A particle in a wavy disc with the harmonics 2 and 3

A hard wall follows (ρ cos t, ρ sin t), with ρ = 1 − 0.1 cos 2t + 0.1 cos 3t. Bound the lowest eigenvalue λ of the continuum −∇² inside.

Bounds, including those on the sums u and v, are rounded outwards (lower ones down, upper ones up). Percentages come from the printed bounds.

The area is 1.01π, so Faber–Krahn gives λ ≥ 5.725. In polar coordinates, these two sums solve −∇²ψ = k²ψ exactly, for k = 2.41 and 2.5:

u = J₀(2.41r) + 0.03 J₁(2.41r) cos θ − 0.27 J₂(2.41r) cos 2θ + 0.64 J₃(2.41r) cos 3θ + 0.02 J₄(2.41r) cos 4θ + 1.2 J₅(2.41r) cos 5θ
v = J₀(2.5r) + 0.07 J₁(2.5r) cos θ − 0.31 J₂(2.5r) cos 2θ + 0.58 J₃(2.5r) cos 3θ + 0.03 J₄(2.5r) cos 4θ + 0.96 J₅(2.5r) cos 5θ

Along the part of the wall that symmetry doesn't repeat, with each term rounded to four decimals and left out if that gives zero:

t | r | u on the wall | v on the wall
0° | 1.000 | −0.0027 + 0.0155 − 0.1168 + 0.1280 + 0.0013 + 0.0199 = 0.0452 | −0.0484 + 0.0348 − 0.1383 + 0.1256 + 0.0022 + 0.0187 = −0.0054
15° | 0.984 | 0.0173 + 0.0152 − 0.0997 + 0.0873 + 0.0006 + 0.0048 = 0.0255 | −0.0284 + 0.0343 − 0.1182 + 0.0858 + 0.0010 + 0.0045 = −0.0210
30° | 0.950 | 0.0612 + 0.0141 − 0.0556 − 0.0005 − 0.0136 = 0.0056 | 0.0156 + 0.0319 − 0.0662 − 0.0009 − 0.0129 = −0.0325
45° | 0.929 | 0.0885 + 0.0117 − 0.0766 − 0.0010 − 0.0101 = 0.0125 | 0.0431 + 0.0265 − 0.0755 − 0.0017 − 0.0095 = −0.0171
60° | 0.950 | 0.0612 + 0.0081 + 0.0556 − 0.1140 − 0.0005 + 0.0079 = 0.0183 | 0.0156 + 0.0184 + 0.0662 − 0.1123 − 0.0009 + 0.0074 = −0.0056
75° | 1.016 | −0.0224 + 0.0040 + 0.1025 − 0.0937 + 0.0007 + 0.0206 = 0.0117 | −0.0679 + 0.0088 + 0.1212 − 0.0919 + 0.0012 + 0.0194 = −0.0092
90° | 1.100 | −0.1204 + 0.1255 + 0.0018 = 0.0069 | −0.1641 + 0.1469 + 0.0030 = −0.0142
105° | 1.157 | −0.1806 − 0.0032 + 0.1115 + 0.1225 + 0.0011 − 0.0366 = 0.0147 | −0.2218 − 0.0068 + 0.1297 + 0.1189 + 0.0018 − 0.0342 = −0.0124
120° | 1.150 | −0.1732 − 0.0063 + 0.0642 + 0.1711 − 0.0010 − 0.0184 = 0.0364 | −0.2148 − 0.0134 + 0.0747 + 0.1662 − 0.0017 − 0.0172 = −0.0062
135° | 1.071 | −0.0875 − 0.0101 + 0.1048 − 0.0016 + 0.0190 = 0.0246 | −0.1321 − 0.0222 + 0.1024 − 0.0028 + 0.0179 = −0.0368
150° | 0.950 | 0.0612 − 0.0141 − 0.0556 − 0.0005 + 0.0136 = 0.0046 | 0.0156 − 0.0319 − 0.0662 − 0.0009 + 0.0129 = −0.0705
165° | 0.843 | 0.2061 − 0.0166 − 0.0841 − 0.0606 + 0.0004 − 0.0023 = 0.0429 | 0.1628 − 0.0384 − 0.1010 − 0.0600 + 0.0006 − 0.0022 = −0.0382
180° | 0.800 | 0.2656 − 0.0174 − 0.0908 − 0.0753 + 0.0006 − 0.0071 = 0.0756 | 0.2239 − 0.0404 − 0.1094 − 0.0748 + 0.0010 − 0.0068 = −0.0065

A fine grid with a bound on the second derivative proves u ≥ 0.0041 and v ≤ −0.0052 on the whole wall. As v(0) = 1, a nodal domain of v lies inside, so λ ≤ 2.5² = 6.25. If u were negative somewhere inside, that nodal domain would have the level 2.41², and so by Faber–Krahn an area of at least 0.9957π. For r ≤ 0.15, |Jₘ(x)| ≤ (x/2)ᵐ/m! gives u ≥ J₀(0.3615) − 0.011 > 0. The remaining area 0.9875π is too small. So u is positive, and by Barta λ ≥ 2.41² = 5.8081. Linear programs for the coefficients, which must leave a margin for the gaps in the grid, give:

highest order | lower | upper | gap/upper | time
0 | 4.27 | 9.04 | 53% | 0.2 s
1 | 4.55 | 7.52 | 39% | 0.4 s
2 | 4.83 | 7.24 | 33% | 0.3 s
4 | 5.77 | 6.29 | 8.3% | 0.3 s
7 | 5.93 | 6.12 | 3.1% | 0.5 s
11 | 6.001 | 6.044 | 0.71% | 0.7 s
17 | 6.016 | 6.029 | 0.22% | 1.1 s

The best lower bound, 6.016, beats Faber–Krahn by 5.1%.